Delsarte–Yudin and Cohn–Woo three-point bounds for 42 particles on the sphere S⁵ with the Riesz repulsion 1/r⁶

N = 42 classical particles lie on the unit sphere in ℝ⁶, and r is the chord between two. The energy E sums 1/r⁶ over all 861 pairs, and E₀ is its minimum.

Bounds are rounded outwards (lower ones down, upper ones up). The percentages that pairs and triples leave or close come from the printed bounds.

With t = x·y = 1 − r²/2, a pair has f(t) = 1/(2 − 2t)³. The zonal polynomials of S⁵ are P₁ = t, P₂ = (6t² − 1)/5, P₃ = (8t³ − 3t)/5, P₄ = (80t⁴ − 48t² + 3)/35, P₅ = (24t⁵ − 20t³ + 3t)/7, … By the addition theorem, each structure factor S_k = 1 + (1/21) Σ_pairs P_k(t) is a sum of squares. For h = Σ c_k P_k,
E = 882 c₀ − 21 h(1) + Σ_pairs (f − h) + 21 Σ_(k≥1) c_k S_k,
so E₀ ≥ 882 c₀ − 21 h(1) if h ≤ f and c₁, c₂, … ≥ 0.

Where should h touch f? The uniform moments are ⟨t^j⟩ = 0, 1/6, 0, 1/16, 0, … If S₁ to S_m vanished, a particle's 41 partners would have Σ t^j = 42⟨t^j⟩ − 1 = −1, 6, −1, 13/8, −1, … up to j = m. Rule m, the Gauss or Radau quadrature for these sums, puts w partners at each root t of a polynomial. As f's derivatives are nonnegative, its Hermite interpolant there is an h ≤ f. Each has c_k ≥ 0, and proves E₀ ≥ 21 Σ w f. The last column is the rule's own 1 + Σ w P_(m+1)(t), which no real configuration can make negative. All entries are calculated from the unrounded t and w.
m | polynomial | t (w) | f(t) | lower bound | S_(m+1)
1 | 41t + 1 | −0.024 (41) | 0.1163 | 100 | −7.2
2 | (t + 1)(8t − 1) | −1 (5.44), 1/8 (35.56) | 0.01563, 0.1866 | 141.1 | −7.0
3 | 7t² + t − 1 | −0.456 (17.99), 0.313 (23.01) | 0.04049, 0.3859 | 201.7 | −1.4
4 | (t + 1)(8t² − 1) | −1 (1), −0.354 (20), 0.354 (20) | 0.01563, 0.05041, 0.4627 | 215.83 | 0
The rule for m = 5 is the same. Rule 4 has S₆ = 4.1, S₇ = 0, S₈ = 0.74, S₉ = 0, S₁₀ = 2.4, and nothing negative up to k = 18, so by duality those degrees add nothing.

For an explicit h of degree 4, round the nodes to −1, −0.35, −0.35, 0.35, 0.35 (doubled where h is tangent). Calculated unrounded and shown to 5 decimals, f's divided differences are
order 0: 0.01563, 0.05081, 0.05081, 0.45517, 0.45517
order 1: 0.05412, 0.1129, 0.57766, 2.10077
order 2: 0.09043, 0.66394, 2.17587
order 3: 0.42482, 2.1599
order 4: 1.28524
h = 0.01563 + 0.05412(t + 1) + 0.09043(t + 1)(t + 0.35) + 0.42482(t + 1)(t + 0.35)² + 1.28524(t + 1)(t + 0.35)²(t − 0.35)
= 0.09833 + 0.31307t + 1.10502t² + 2.1599t³ + 1.28524t⁴
= 0.36283 + 1.12303 P₁ + 1.56347 P₂ + 1.34994 P₃ + 0.56229 P₄.
Here f − h = (t + 1)(t + 0.35)²(t − 0.35)² f⁽⁵⁾(ξ)/120 ≥ 0, h(1) = 4.96156 and E₀ ≥ 215.8.

Could real particles follow rule 4? Call its shells A, B, C. The polynomials ℓ_a = Σ ℓ_ak P_k that are 1 on shell a and 0 on the others are 0.0476 + 0.9524 P₂, 0.4088 − 1.4142 P₁ − 1.8231 P₂, 0.5435 + 1.4142 P₁ + 0.8707 P₂. Sums of their products would be uniform averages, so a pair in shell c, at t, would carry 42 Σ ℓ_ak ℓ_bk P_k(t)/n_k − ℓ_a(1)δ_bc − ℓ_b(1)δ_ac triangles with the other sides a and b, where n_k = 1, 6, 20 counts harmonics. The table uses the unrounded t and ℓ, and takes each triangle on one of its sides.
ab on c | Gram determinant | count
AA on A | −4 | 0
AB on A | −1.832 | 0
AC on A | −0.418 | 0
BB on A | −0.5 | 0
BC on A | 0 | 20
CC on A | −0.5 | 0
BB on B | 0.537 | 7.379
BC on B | 0.713 | 11.621
CC on B | 0.537 | 7.379
CC on C | 0.713 | 11.621
The counts aren't all integers.

For three distinct particles x, y, z let u = x·y, v = x·z, p = y·z − uv and q = (1 − u²)(1 − v²). The zonal polynomials of the azimuths about x become Q₀ = 1, Q₁ = p, Q₂ = (5p² − q)/4, Q₃ = (7p³ − 3pq)/4, Q₄ = (21p⁴ − 14p²q + q²)/8, Q₅ = (33p⁵ − 30p³q + 5pq²)/8, … Averaged over triples, M_k[i, j] = 40⟨u^i v^j Q_k⟩ + ⟨u^(i+j) (1 − u²)^k⟩ is positive semidefinite, by the same addition theorem, and the Gram determinant requires q ≥ p². A semidefinite program adds this up to total degree D, and interval arithmetic verifies its bound.
D | moments | nearest shells t (w) with w > 0.06, uncertified | lower bound | seconds
8 | 40 | −1 (1), −0.35 (20), 0.35 (20) | no gain | 0.3
10 | 66 | −1 (1), −0.35 (20), 0.35 (20) | no gain | 0.7
12 | 101 | −1 (1), −0.35 (20), 0.35 (20) | no gain | 1.7
14 | 146 | −1 (1), −0.35 (20), 0.35 (20) | no gain | 4.1

The best of 1000 numerical descents has, numerically, the same distances around every particle. Its pairs lie at t = −1 (×21), −2/5 (×210), −3/10 (×210), 3/10 (×210), 2/5 (×210), where f = 0.01563, 0.04555, 0.05690, 0.3644, 0.5787. Its verified energy gives 215.83 ≤ E₀ ≤ 219.91. Pairs alone leave 1.9% of the upper bound. Triples close 0% of that at D = 8, 0% at D = 10, 0% at D = 12 and 0% at D = 14, leaving 1.9%.